The spectral gap from a supersymmetric partner

(a) On the line let W = (1/2) tanh³x + tanh x and H₋ = −d²/dx² + W² − W′. Its gap Δ is the slowest relaxation rate of the diffusion dX = −2W(X)dt + √2·dB. Bound Δ.
(b) As in (a), with W = (1/2) tanh³x + 2 tanh x.
(c) As in (a), with W = (1/2) tanh³x + 6 tanh x.

Bounds are rounded outwards (lower ones down, upper ones up). Percentages come from the rounded numbers as printed.

(a) With Q = d/dx + W, H₋ = Q†Q annihilates the normalizable exp(−∫W). QQ† has the same spectrum without that zero, so Δ is the lowest level of H = QQ† = −d²/dx² + V, with V = W² + W′. Put t = tanh x ∈ (−1, 1), so that t′ = 1 − t² and V = t⁶/4 − t⁴/2 + 3t²/2 + 1, which tends to 9/4 on the left and 9/4 on the right.

The Bakry–Émery bound Δ ≥ inf 2W′ says nothing, as 2W′ = −3t⁴ + t² + 2 gets down to 0.

For real w(x), integrating ‖ψ′ + wψ‖² by parts gives H = A†A + U, with A = d/dx + w and U = V + w′ − w². As A†A ≥ 0, Δ ≥ inf U, and a number lies under U if the difference can be written with no negative term.

With w = at, U = t⁶/4 − t⁴/2 + (−a² − a + 3/2)t² + a + 1, and inf U is largest near a = 0.725. For w = 29t/40,
  w′ = 29/40 − 29t²/40 and w² = 841t²/1600
  U = t⁶/4 − t⁴/2 + 399t²/1600 + 69/40
  U − 431/250 = t⁶/4 − t⁴/2 + 399t²/1600 + 1/1000 = (1/4)t²(t² − 1)² + (1/1000 − t²/1600) ≥ 0
so Δ ≥ 431/250 = 1.724.

No orthogonality is needed for an upper bound on the partner. Take ψ = φ = (sech x)^(3/4), so that ψ′/φ = −3t/4. Averaging over the normalized φ², (n + 3/2)⟨tⁿ⁺¹⟩ = n⟨tⁿ⁻¹⟩, so ⟨t²⟩ = 2/5, ⟨t⁴⟩ = 4/15 and ⟨t⁶⟩ = 8/39. Then
  kinetic = ⟨9t²/16⟩ = 9/40
  potential = ⟨t⁶/4 − t⁴/2 + 3t²/2 + 1⟩ = 2/39 − 2/15 + 3/5 + 1 = 296/195
and Δ ≤ 9/40 + 296/195 = 2719/1560 < 1.74295.

So 1.72400 ≤ Δ ≤ 1.74295, a gap of 1.1% of Δ itself. Numerically (uncertified) Δ ≈ 1.742481. On the same scale the lower bound misses it by 1.1%, and the upper by 0.027%.

(b) Put t = tanh x ∈ (−1, 1), so that t′ = 1 − t² and V = t⁶/4 + t⁴/2 + 7t²/2 + 2, which tends to 25/4 on the left and 25/4 on the right.

The Bakry–Émery bound Δ ≥ inf 2W′ says nothing, as 2W′ = −3t⁴ − t² + 4 gets down to 0.

With w = at, U = t⁶/4 + t⁴/2 + (−a² − a + 7/2)t² + a + 2, and inf U is largest near a = 1.51. For w = 3t/2,
  w′ = 3/2 − 3t²/2 and w² = 9t²/4
  U = t⁶/4 + t⁴/2 − t²/4 + 7/2
  U − 111/32 = t⁶/4 + t⁴/2 − t²/4 + 1/32 = (1/2)(t² − 1/4)² + t⁶/4 ≥ 0
so Δ ≥ 111/32 > 3.4687.

Take ψ = φ = (sech x)^(13/8), so that ψ′/φ = −13t/8. Averaging over the normalized φ², (n + 13/4)⟨tⁿ⁺¹⟩ = n⟨tⁿ⁻¹⟩, so ⟨t²⟩ = 4/17, ⟨t⁴⟩ = 48/425 and ⟨t⁶⟩ = 64/935. Then
  kinetic = ⟨169t²/64⟩ = 169/272
  potential = ⟨t⁶/4 + t⁴/2 + 7t²/2 + 2⟩ = 16/935 + 24/425 + 14/17 + 2 = 13544/4675
and Δ ≤ 169/272 + 13544/4675 < 3.5185.

So 3.4687 ≤ Δ ≤ 3.5185, a gap of 1.4% of Δ itself. Numerically (uncertified) Δ ≈ 3.51764. On the same scale the lower bound misses it by 1.4%, and the upper by 0.024%.

(c) Put t = tanh x ∈ (−1, 1), so that t′ = 1 − t² and V = t⁶/4 + 9t⁴/2 + 63t²/2 + 6, which tends to 169/4 on the left and 169/4 on the right.

The Bakry–Émery bound Δ ≥ inf 2W′ says nothing, as 2W′ = −3t⁴ − 9t² + 12 gets down to 0.

With w = at, U = t⁶/4 + 9t⁴/2 + (−a² − a + 63/2)t² + a + 6, and inf U is largest near a = 5.20. For w = 26t/5,
  w′ = 26/5 − 26t²/5 and w² = 676t²/25
  U = t⁶/4 + 9t⁴/2 − 37t²/50 + 56/5
  U − 67/6 = t⁶/4 + 9t⁴/2 − 37t²/50 + 1/30 = (4107/1000)(t² − 10/111)² + t⁶/4 + 393t⁴/1000 ≥ 0
so Δ ≥ 67/6 > 11.1666.

Take ψ = φ = (sech x)^(16/3), so that ψ′/φ = −16t/3. Averaging over the normalized φ², (n + 32/3)⟨tⁿ⁺¹⟩ = n⟨tⁿ⁻¹⟩, so ⟨t²⟩ = 3/35, ⟨t⁴⟩ = 27/1435 and ⟨t⁶⟩ = 81/13489. Then
  kinetic = ⟨256t²/9⟩ = 256/105
  potential = ⟨t⁶/4 + 9t⁴/2 + 63t²/2 + 6⟩ = 81/53956 + 243/2870 + 27/10 + 6 = 8259/940
and Δ ≤ 256/105 + 8259/940 < 11.2243.

So 11.1666 ≤ Δ ≤ 11.2243, a gap of 0.51% of Δ itself. Numerically (uncertified) Δ ≈ 11.22394. On the same scale the lower bound misses it by 0.51%, and the upper by 0.0032%.